Closed-form bounds for a C₂₄H₁₈ hydrocarbon with four hexagons in the Hubbard model

The molecule is C₂₄H₁₈, with the SMILES C(=Cc1cccc2ccc(-c3ccccc3)cc12)c1ccccc1. Its 24 carbons, numbered in that order, have one π orbital each, and the 27 bonds are 1–2–…–16, 17–18, 19–20–21–22–23–24, 1–19, 3–18, 7–18, 10–17, 11–16 and 19–24. The Hamiltonian is H = −t Σ hᵢⱼ + U Σ nᵢ↑nᵢ↓, where hᵢⱼ = Σσ (c†ᵢσ cⱼσ + h.c.) hops along a bond. Here t = 1 and U = 6, so energies are in units of t.

We bracket E₀, the lowest energy of this finite lattice model with 24 π electrons, from the bond graph and its spectrum. Working figures are rounded, while bounds come from interval arithmetic.

Bounds are rounded outwards (lower ones down, upper ones up), and working figures to the nearest. Gaps and percentages come from the printed bounds, and a percentage after “at least” is rounded down.

The graph is bipartite, with the 12 atoms 1, 3, 5, 7, 9, 11, 13, 15, 17, 20, 22 and 24 on one sublattice and 12 on the other, so by Lieb's theorem the ground state has spin 0. Its adjacency matrix A has no zero eigenvalues, and the eigenvalues are ±x, where y = x² solves y¹² − 27y¹¹ + 315y¹⁰ − … + 144 = 0. So x = 2.42529, 2.17701, 2.10270, 1.73205, 1.54180, 1.29538, 1.18748, 1 (twice), 0.88090, 0.74515 and 0.40086. Dropping the repulsion gives E₀ ≥ −2Σx ≥ −32.978.

Langer and Mattis's bound splits H − 36 by spin, into two copies of Tσ + 1.5Σsᵢ(nᵢσ − ½), where Tσ is one spin's hopping and sᵢ = 2nᵢ,−σ − 1 = ±1 is conserved. With s the diagonal matrix of those signs, each is at least −½tr√(A² + 2.25 − 1.5(As + sA)). Changing sign on one sublattice reverses only the last term, so by concavity it can be dropped:
E₀ ≥ 36 − tr√(A² + 2.25) ≈ 36 − 2(2.8517 + 2.6437 + 2.5829 + 2.2913 + 2.1511 + 1.9819 + 1.9131 + 2×1.8028 + 1.7395 + 1.6749 + 1.5526) = −13.9766, and the certified bound is E₀ ≥ −13.977.

Counting closed walks avoids the eigenvalues. From tr A² = 54, Jensen's inequality gives E₀ ≥ 36 − 24√(9/4 + 2.25) ≥ −14.912. The graph has 27 bonds, 36 two-bond paths, 48 three-bond paths, six three-armed stars and four 6-cycles, so tr A⁴ = 2×27 + 4×36 = 198 and tr A⁶ = 2×27 + 12×36 + 6×48 + 12×6 + 12×4 = 894. The Gauss rule with these moments of y = x² has nodes at the roots of 51y² − 299y + 252, 1.0204 and 4.8423, with weights 16.2787 and 7.7213. It can only overestimate √(y + 2.25), whose fourth derivative is negative, so E₀ ≥ −14.002, which recovers 97% of the 0.935 that Jensen lost.

For upper bounds, let the two spins fill the negative levels of −A with opposite staggered potentials ±Δ. At Δ = 2.6, with ω = √(x² + Δ²), each eigenvalue ±x contributes −x²/ω to the hopping energy and Δ/ω to the total staggered moment.

x | eigenvalues | ω | x²/ω | Δ/ω
2.42529 | 2 | 3.55556 | 1.65432 | 0.73125
2.17701 | 2 | 3.39107 | 1.39760 | 0.76672
2.10270 | 2 | 3.34385 | 1.32223 | 0.77755
1.73205 | 2 | 3.12410 | 0.96028 | 0.83224
1.54180 | 2 | 3.02277 | 0.78641 | 0.86014
1.29538 | 2 | 2.90483 | 0.57766 | 0.89506
1.18748 | 2 | 2.85834 | 0.49333 | 0.90962
1.00000 | 4 | 2.78568 | 0.35898 | 0.93334
0.88090 | 2 | 2.74517 | 0.28267 | 0.94712
0.74515 | 2 | 2.70467 | 0.20529 | 0.96130
0.40086 | 2 | 2.63072 | 0.06108 | 0.98832

The hopping energy is −16.91766, and the moment per atom is m = 0.878000. Each atom's double occupancy is (1 − mᵢ²)/4, and uneven moments only lower the total, so this spin-density wave's repulsion is at most 36(1 − m²) ≈ 8.24818, and E₀ ≤ −8.669. A self-consistent unrestricted determinant reaches −8.684, with |n↑ − n↓| = 0.89 (1, 2, 4, 5, 6, 8, 9, 12, 13, 14, 15, 16, 17, 20, 21, 22, 23, 24) and 0.84 (3, 7, 10, 11, 18, 19) on the atoms in brackets.

A product of singlets puts the six-electron ground state on the hexagons {3, 4, 5, 6, 7, 18}, {11, 12, 13, 14, 15, 16} and {19, 20, 21, 22, 23, 24} (at most −2.6485 each) and the two-electron one on 1–2, 8–9 and 10–17 (3 − √13 = −0.6056 each). The other six bonds average to zero, so E₀ ≤ −9.762.

With the product of singlets, −13.977 ≤ E₀ ≤ −9.762, a gap of 43% of that state's binding energy from separate atoms. A matrix-product state of bond dimension 200 reaches −11.178, so at least 33% of that gap is on the upper side. The ground state is also a trial state at any other U′, with energy E₀ + (U′ − 6)D, where D = Σ⟨nᵢ↑nᵢ↓⟩. Langer and Mattis's bound is −20.284 at U′ = 3 and −7.458 at U′ = 13.5, so (−7.458 + 11.178)/7.5 ≤ D ≤ (−11.178 + 20.284)/3. The mean double occupancy D/24 therefore lies between 0.020 and 0.127.